Weighted cluster bounds for the infinite-U Hubbard model on the dimerized chain at n = 3/4

Spin-½ electrons move on an infinite one-dimensional lattice with sites A and B in each cell, and the operators c are projected so that no site is doubly occupied. Each cell's bonds, with the far end's cell offset in brackets, are of two types:
  α (strong): A–B, with t = 1
  β (weak): B–A(1), with t = 0.5
Each site has two bonds.

  H = −Σ_bonds t T_ij,

with T_ij = Σ_σ (c†_iσ c_jσ + h.c.) and n_i = n_i↑ + n_i↓. There are n = 3/4 electrons per site, or 3/2 per cell, and e is the ground-state energy per site. How well do clusters of 2 to 10 sites bound e from below?

Bounds are rounded outwards (lower ones down, upper ones up), and a tiny safety margin can shift even round values. Unless stated otherwise, gaps and percentages come from the printed numbers.

Single bonds. Sharing each site's terms equally among its bonds writes H − μ Σ n_i, with μ = 1, as a sum of two-site operators h.
  α, 1 per cell: h = −T_12 − 0.5(n_1 + n_2). With N = 0 to 2 electrons the lowest levels are 0, −1.5 and −1.
  β, 1 per cell: h = −0.5 T_12 − 0.5(n_1 + n_2). The levels are 0, −1 and −1.
A cell has ⟨Σ n_i⟩ = 1.5, so e ≥ [−1.5 − 1 + 1 × 1.5]/2 = −0.5000.

Upper bounds come from trial states. Uncorrelated sites, filled at random, have energy 0. A Fermi sea with one fixed spin direction on each site (a net spin of 0.38 per site) gives e ≤ −0.34217. Matrix-product states of bond dimension 16 and 40 give e ≤ −0.34215 and −0.34217, the last with Sᶻ = 3/4 per cell. A gap is the distance from a lower bound to −0.34217, relative to the energy 0.34217 gained over the uncorrelated sites.

Anderson's clusters. Averaging a ground state over the lattice's symmetries keeps its energy and gives equivalent terms equal means. All sites are equivalent. So if a cluster operator h has the same total coefficient, for each type of term, as one cell of H − μ Σ n_i, then 2e − 1.5μ = ⟨h⟩, which is at least the lowest level λ of h over all sectors of particle number and Sᶻ. Each bound has its own best μ, and a cluster's means refer to a mixture of the lowest states of h with the right density. The table gives the lower bound on e when each total is shared equally, and when the shares are optimized. Sites are named by position, so B1 is site B of cell 1.
row | sites | bonds | largest sector | equal weights | optimized | gap | seconds
(a) | A0 B0 A1 | 1α 1β | 6 | −0.41927 | −0.37501 | 9.6% | <0.1
(b) | A0 B0 A1 B1 | 2α 1β | 12 | −0.40451 | −0.37501 | 9.6% | <0.1
(c) | A0 B0 A1 B1 A2 | 2α 2β | 30 | −0.38485 | −0.35650 | 4.2% | 0.1
(d) | A0 B0 A1 B1 A2 B2 | 3α 2β | 90 | −0.35958 | −0.35029 | 2.4% | 0.1
(e) | A0 B0 A1 B1 A2 B2 A3 | 3α 3β | 210 | −0.37292 | −0.34975 | 2.2% | 0.8
(f) | A0 B0 A1 B1 A2 B2 A3 B3 | 4α 3β | 560 | −0.36089 | −0.34975 | 2.2% | 0.5
(g) | A0 B0 A1 B1 A2 B2 A3 B3 A4 | 4α 4β | 1680 | −0.36576 | −0.34716 | 1.5% | 1
(h) | A0 B0 A1 B1 A2 B2 A3 B3 A4 B4 | 5α 4β | 4200 | −0.35212 | −0.34565 | 1.0% | 5
With equal weights (e), (f) and (g) each lose to some smaller cluster. Optimized, (d) with 6 sites beats every equal-weight row.

Number the sites as listed, from 1. Row (a) has bonds α 12, β 23. Its optimized weights, at μ = 1.5, round to
  h = −T_12 − 0.5 T_23 − n_1 − 1.5 n_2 − 0.5 n_3.
With 0, 1, 2, … electrons the lowest levels are about 0.00, −2.37, −3.000, −3.000. The proved minimum gives e ≥ [−3.00001 + 1.5 × 1.5]/2 ≥ −0.37501.

Row (c) has bonds α 12 34, β 23 45. Its optimized weights, at μ = 1.09, round to
  h = −0.38 T_12 − 0.62 T_34 − 0.31 T_23 − 0.19 T_45 − 0.26 n_1 − 0.51 n_2 − 0.72 n_3 − 0.62 n_4 − 0.07 n_5.
The levels are about 0.00, −1.38, −2.15, −2.350, −2.348, −2.18. The proved minimum gives e ≥ [−2.34959 + 1.09 × 1.5]/2 ≥ −0.35730. A separate certificate, not shown, has less rounded coefficients, and its own minimum over all particle numbers gives −0.35650.

Row (d) has bonds α 12 34 56, β 23 45. Its optimized weights, at μ = 1.15, round to
  h = −0.47(T_12 + T_56)/2 − 0.53 T_34 − 0.5(T_23 + T_45)/2 − 0.36(n_1 + n_6)/2 − 0.73(n_2 + n_5)/2 − 1.21(n_3 + n_4)/2.
The levels are about 0.00, −1.21, −1.82, −2.29, −2.425, −2.426, −2.30. The proved minimum gives e ≥ [−2.42614 + 1.15 × 1.5]/2 = −0.35057. A separate certificate with less rounded coefficients gives −0.35029.

Row (g) has bonds α 12 34 56 78, β 23 45 67 89. In its certificate, at μ = 1.104, h is the sum over rows of the coefficient times the average of the operators.
operators | equal share | mean at equal shares (uncertified) | optimized coefficient, rounded
T_ij on α bonds, total −1:
  T_12 | 1/4 | 0.48 | −0.087
  T_34 | 1/4 | 0.54 | −0.319
  T_56 | 1/4 | 0.49 | −0.398
  T_78 | 1/4 | 0.62 | −0.196
T_ij on β bonds, total −0.5:
  T_23 | 1/4 | 0.52 | −0.097
  T_45 | 1/4 | 0.38 | −0.204
  T_67 | 1/4 | 0.48 | −0.159
  T_89 | 1/4 | 0.24 | −0.04
n_i, total −2.208:
  n_1 | 1/9 | 0.80 | −0.057
  n_2 | 1/9 | 0.70 | −0.126
  n_3 | 1/9 | 0.70 | −0.315
  n_4 | 1/9 | 0.73 | −0.389
  n_5 | 1/9 | 0.75 | −0.453
  n_6 | 1/9 | 0.73 | −0.421
  n_7 | 1/9 | 0.67 | −0.258
  n_8 | 1/9 | 0.70 | −0.175
  n_9 | 1/9 | 0.95 | −0.014
The levels are about 0.00, −0.92, −1.57, −1.99, −2.20, −2.315, −2.350, −2.350, −2.317, −2.21. The proved minimum gives e ≥ [−2.35035 + 1.104 × 1.5]/2 ≥ −0.34718. A separate certificate with less rounded coefficients gives −0.34716. Equal weights let ⟨n_9⟩ exceed ⟨n_7⟩ by 0.28, and the optimum brings both to about 0.75.

Reweighting (g) gains 0.01860, or 79% of its gap at equal weights. By the unrounded bounds of separate runs, reweighting only n_i gives 80% of that gain and only T_ij gives 37%.

The gap 0.00499 of (g) splits among the terms of H by the difference of their uncertified means:
term | coefficient per site | mean in the bound | in the best trial state | part of the gap
T_ij on α bonds | −0.5 | 0.4830 | 0.4802 | 0.0014
T_ij on β bonds | −0.25 | 0.4227 | 0.4083 | 0.0036

Result: −0.34565 ≤ e ≤ −0.34217, a gap of 1.0%. The lower bound comes from row (h), by a separate certificate that is not shown.